Low levels of a rounded cone, bounded by tangent power laws

In the continuum in three dimensions, H = −∇² + V(r) (ħ = 1, mass ½), with V(r) = 100√(1 + r²). A level (n,ℓ) has n radial nodes and angular momentum ℓ. Bound (0,0), (0,1), (0,2), (1,1), (0,3), (2,0), (1,2), (0,4) and (2,1), with errors relative to each level's kinetic energy.

Bounds are rounded outwards (lower ones down, upper ones up). Errors and gaps come from the printed numbers.

Here V′ = 100r/√(1 + r²) is positive, and V″ = 100/(1 + r²)^(3/2). If V is a convex function of h(r), each tangent c + a h lies below V and bounds every level from below, by min–max. Concavity gives upper bounds. Any contact radius t is valid. The tables round the best t, and give the tangent's a and c, the level in the potential a h, and the bound that results. Errors are measured from the middle of the node count's intervals, in the last table.

For h = −1/r, rV″ + 2V′ = 100r(3 + 2r²)/(1 + r²)^(3/2) is positive, so V is convex in h. Then a = 100t³/√(1 + t²) and c = 100(1 + 2t²)/√(1 + t²). The Coulomb levels give E ≥ c − 0.25a²/N², with N = n + ℓ + 1. This is best where t³V′ = 100t⁴/√(1 + t²) equals 2N².
level | N | t | a | c | level of a h | lower | error
(0,0) | 1 | 0.38 | 5.12934 | 120.475 | −6.578 | 113.89 | 66%
(0,1) | 2 | 0.55 | 14.578 | 140.63 | −13.28 | 127.3 | 39%
(0,2) | 3 | 0.68 | 26.00 | 159.17 | −18.78 | 140.3 | 27%
(1,1) | 3 | 0.68 | 26.00 | 159.17 | −18.78 | 140.3 | 66%
(0,3) | 4 | 0.8 | 39.98 | 178.04 | −24.98 | 153.0 | 21%
(2,0) | 3 | 0.68 | 26.00 | 159.17 | −18.78 | 140.3 | 92%
(1,2) | 4 | 0.8 | 39.98 | 178.04 | −24.98 | 153.0 | 53%
(0,4) | 5 | 0.91 | 55.73 | 196.45 | −31.06 | 165.3 | 17%
(2,1) | 4 | 0.8 | 39.98 | 178.04 | −24.98 | 153.0 | 77%

For h = r², rV″ − V′ = −100r³/(1 + r²)^(3/2) is negative, so V is concave in h. Then a = 50/√(1 + t²) and c = 50(2 + t²)/√(1 + t²). The oscillator gives E ≤ c + M√a, with M = 4n + 2ℓ + 3. This is best where t³V′ = 100t⁴/√(1 + t²) equals 0.5M².
level | M | t | a | c | level of a h | upper | error
(0,0) | 3 | 0.47 | 45.251 | 100.498 | 20.181 | 120.68 | 3.0%
(0,1) | 5 | 0.62 | 42.495 | 101.325 | 32.594 | 133.92 | 2.7%
(0,2) | 7 | 0.74 | 40.192 | 102.393 | 44.378 | 146.78 | 2.6%
(1,1) | 9 | 0.85 | 38.10 | 103.72 | 55.55 | 159.3 | 5.4%
(0,3) | 9 | 0.85 | 38.097 | 103.719 | 55.550 | 159.27 | 2.3%
(2,0) | 11 | 0.96 | 36.07 | 105.38 | 66.06 | 171.5 | 7.0%
(1,2) | 11 | 0.96 | 36.07 | 105.38 | 66.06 | 171.5 | 5.5%
(0,4) | 11 | 0.96 | 36.0694 | 105.380 | 66.064 | 171.45 | 2.2%
(2,1) | 13 | 1.05 | 34.48 | 106.98 | 76.34 | 183.4 | 7.4%

For h = r, V″ = 100/(1 + r²)^(3/2) is positive, so V is convex in h. Then a = 100t/√(1 + t²) and c = 100/√(1 + t²). By scaling, E ≥ c + ε a^(2/3), where ε is a node-count bound for −∇² + r.
level | ε | t | a | c | level of a h | lower | error
(0,0) | 2.3381 | 0.45 | 41.036 | 91.192 | 27.817 | 119.00 | 14%
(0,1) | 3.3612 | 0.6 | 51.45 | 85.75 | 46.50 | 132.2 | 8.1%
(0,2) | 4.2481 | 0.73 | 58.96 | 80.77 | 64.35 | 145.1 | 5.2%
(1,1) | 4.8844 | 0.82 | 63.408 | 77.327 | 77.668 | 154.9 | 11%
(0,3) | 5.0509 | 0.84 | 64.319 | 76.570 | 81.083 | 157.65 | 3.6%
(2,0) | 5.5205 | 0.91 | 67.30 | 73.96 | 91.34 | 165.3 | 13%
(1,2) | 5.6297 | 0.92 | 67.71 | 73.59 | 93.52 | 167.1 | 8.3%
(0,4) | 5.7944 | 0.94 | 68.491 | 72.863 | 96.998 | 169.86 | 2.7%
(2,1) | 6.2076 | 1 | 70.711 | 70.71 | 106.15 | 176.8 | 11%

A validated node count gives the true levels. They are shown with the gap between the best bounds above, the uncertified kinetic energy and mean radius, and the local power 1 + rV″/V′ there:
level | E between | envelope gap | ⟨T⟩ | ⟨r⟩ | power
(0,0) | 120.389 and 120.390 | 17% | 9.83 | 0.440 | 1.84
(0,1) | 133.485 and 133.486 | 11% | 15.9 | 0.595 | 1.74
(0,2) | 146.222 and 146.223 | 7.7% | 21.7 | 0.724 | 1.66
(1,1) | 157.856 and 157.857 | 17% | 26.6 | 0.805 | 1.61
(0,3) | 158.629 and 158.630 | 5.9% | 27.3 | 0.837 | 1.59
(2,0) | 169.313 and 169.314 | 20% | 31.4 | 0.888 | 1.56
(1,2) | 169.746 and 169.747 | 14% | 31.8 | 0.912 | 1.55
(0,4) | 170.730 and 170.731 | 4.9% | 32.5 | 0.942 | 1.53
(2,1) | 180.73 and 180.74 | 18% | 36.2 | 0.988 | 1.51

Of the eight steps between these levels in order of energy, the envelopes prove (0,0) < (0,1), (0,1) < (0,2), (0,2) < (1,1), (0,3) < (2,0) and (0,4) < (2,1). Convexity in −1/r itself (Baumgartner–Grosse–Martin) puts (1,1) above (0,2), (2,0) above (1,1), (1,2) above (0,3) and (2,1) above (1,2), in fact by 12, 11, 11 and 11. Concavity in r² puts (1,1) below (0,3), (2,0) below (1,2) and (1,2) below (0,4), in fact by 0.77, 0.43 and 0.98.